Quantum free energy of scalar vibrations on a two-dimensional net with coordination 6 at T = 1/4

The infinite net has sites A, B and C in each cell (r₁,r₂). The bonds are A–A(0,1), A–B, A–B(−1,0), A–C, A–C(0,−1), B–B(0,1), B–C, B–C(0,−1), C–C(0,1) and their translates, where a bare letter means cell 0. Each site has one displacement u, with mass 1 and a pinning energy (1/2)u². Bonds have energy ½κ(u − u′)², with κ = 1 on every bond. With ħ and Boltzmann's constant 1, bound W, the excess of the quantum over the classical free energy per mode.

Bounds are rounded outwards (lower ones down, upper ones up), and the gaps between them come from the printed numbers.

W is the mean of g = T ln(sinh y/y), y = 2√x, over the eigenvalues x = ω² of D, the matrix of force constants. As a sum of T ln(1 + x/ν²) over Matsubara frequencies ν, g(x) has derivatives of alternating sign. The largest absolute row sum of D is 13, so x ≤ 13, and pinning gives x ≥ 1.

Summing the squares in a row of Dᵏ gives the diagonal of D²ᵏ.
At A and B, D²: 7² + 6×1² = 55; D⁴: 55² + 14² + 2×13² + 12² + 2×11² + 2×3² + 4×2² + 6×1² = 3985; D⁶: 459² + 160² + 2×143² + 124² + 2×101² + 2×55² + 2×40² + 2×34² + 2×19² + 2×18² + 2×17² + 2×6² + 4×4² + 6×3² + 6×1² = 326663.
At C, D²: 7² + 6×1² = 55; D⁴: 55² + 2×12² + 4×11² + 4×2² + 6×1² = 3819; D⁶: 453² + 2×122² + 4×101² + 4×34² + 4×17² + 2×15² + 8×3² + 2×2² + 10×1² = 282101; D⁸: 3819² + 2×1188² + 4×887² + 4×418² + 4×210² + 2×166² + 4×71² + 4×66² + 2×44² + 4×20² + 4×18² + 2×16² + 4×6² + 4×5² + 8×4² + 6×1² = 21530179.

For k = 0, 1, …, the moments mₖ = ⟨xᵏ⟩ begin 1, 7, 55, 457, 11789/3, 103951/3, 311809, 8564633/3. The means of (13 − x)xᵏ begin 6, 36, 258, 6034/3, 49306/3, 415936/3. Those of (x − 1)xᵏ begin 6, 48, 402, 10418/3, 92162/3, 831476/3, and with both factors 30, 222, 5260/3, 14424.

A Gauss, Radau or Lobatto rule replaces the spectrum by a few weighted nodes with the same moments up to order K, fixing none, one or both ends of x's range as nodes. The others are the roots of a polynomial that is orthogonal under the weight which vanishes at those ends. The rule integrates a Hermite interpolant of g, whose remainder has one sign, so rules with a node at 1 give lower bounds and the others upper bounds.
K = 1: Lobatto gives (1/2) g(1) + (1/2) g(13) ≈ 0.074 + 0.568, so W ≥ 0.642.
   Gauss gives g(7), so W ≤ 0.734.
K = 2: Radau gives (1/7) g(1) + (6/7) g(8) ≈ 0.02126 + 0.69232, so W ≥ 0.7135.
   Radau gives (6/7) g(6) + (1/7) g(13) ≈ 0.56073 + 0.16223, so W ≤ 0.7230.
K = 3: Lobatto gives (7/64) g(1) + (375/448) g(37/5) + (3/56) g(13) ≈ 0.0163 + 0.6390 + 0.0608, so W ≥ 0.7161.
   Gauss, from the roots of x² − 12x + 29, gives 0.3110 g(6 − √7) + 0.6890 g(6 + √7) ≈ 0.1299 + 0.5884, so W ≤ 0.7183.
K = 4: Radau, from the roots of 27x² − 385x + 1271, gives (61/913) g(1) + 0.394394 g(5.19119) + 0.538793 g(9.06807) ≈ 0.009942 + 0.231406 + 0.476019, so W ≥ 0.71736.
   Radau, from the roots of 63x² − 695x + 1461, gives 0.241799 g(2.82619) + 0.738351 g(8.20555) + (61/3073) g(13) ≈ 0.087972 + 0.607359 + 0.022542, so W ≤ 0.71788.
K = 5: Lobatto, from the roots of 7461x² − 97830x + 287888, gives 0.05501 g(1) + 0.303368 g(4.45928) + 0.632354 g(8.65290) + 0.0092687 g(13) ≈ 0.008186 + 0.158464 + 0.540333 + 0.010525, so W ≥ 0.71750.
   Gauss, from the roots of 549x³ − 10089x² + 54212x − 75482, gives 0.1562814 g(2.155783) + 0.48542 g(6.6946) + 0.35830024 g(9.5266439) ≈ 0.045452 + 0.344382 + 0.327819, so W ≤ 0.71766.
K = 6: Radau, from the roots of 9243x³ − 187884x² + 1169739x − 2119327, gives 0.036095 g(1) + 0.1794754 g(3.188981) + 0.5257859 g(7.332703) + 0.2586440 g(9.805482) ≈ 0.0053711 + 0.0719969 + 0.3987175 + 0.2415071, so W ≥ 0.717592.
   Radau, from the roots of 195579x³ − 3383874x² + 16992927x − 22013407, gives 0.137308 g(1.99973) + 0.39433796 g(6.1499315) + 0.464763236 g(9.15216809) + 0.00359065 g(13) ≈ 0.03748285 + 0.26275202 + 0.41331566 + 0.00407748, so W ≤ 0.717629.

Gaps are relative to the last row's midpoint, W ≈ 0.718, and K = 9 is skipped.
K | W ≥ | W ≤ | gap/W
6 | 0.717592 | 0.717629 | 0.0052%
7 | 0.717602 | 0.717614 | 0.0017%
8 | 0.7176084 | 0.7176114 | 0.00042%
10 | 0.71760956 | 0.71760983 | 3.8×10⁻⁵%
These rules and 20 exact moments took 0.06 s. The Wigner–Kirkwood series begins 7/6 − 11/9 + 7312/2835 − 94312/14175 ≈ −4.130, with growing terms. At K = 8, knowing only x ≤ 26 gives W ≤ 0.7176124, and having no ceiling W ≤ 0.7176134, which multiply the gap by 1.3 and 1.7. A floor of 0 in place of 1 gives W ≥ 0.7176062, which multiplies it by 1.7.

Doubling the mass of every C changes the moments to 1, 35/6, 491/12, 7601/24, 41809/16, …, and K = 10 then gives 0.62032735 ≤ W′ ≤ 0.62032805. The reduced isotopic partition-function ratio r per C has ln r = 3(W − W′)/T, so 1.167378 ≤ ln r ≤ 1.167390, where Bigeleisen and Mayer's first-order formula gives 2.33.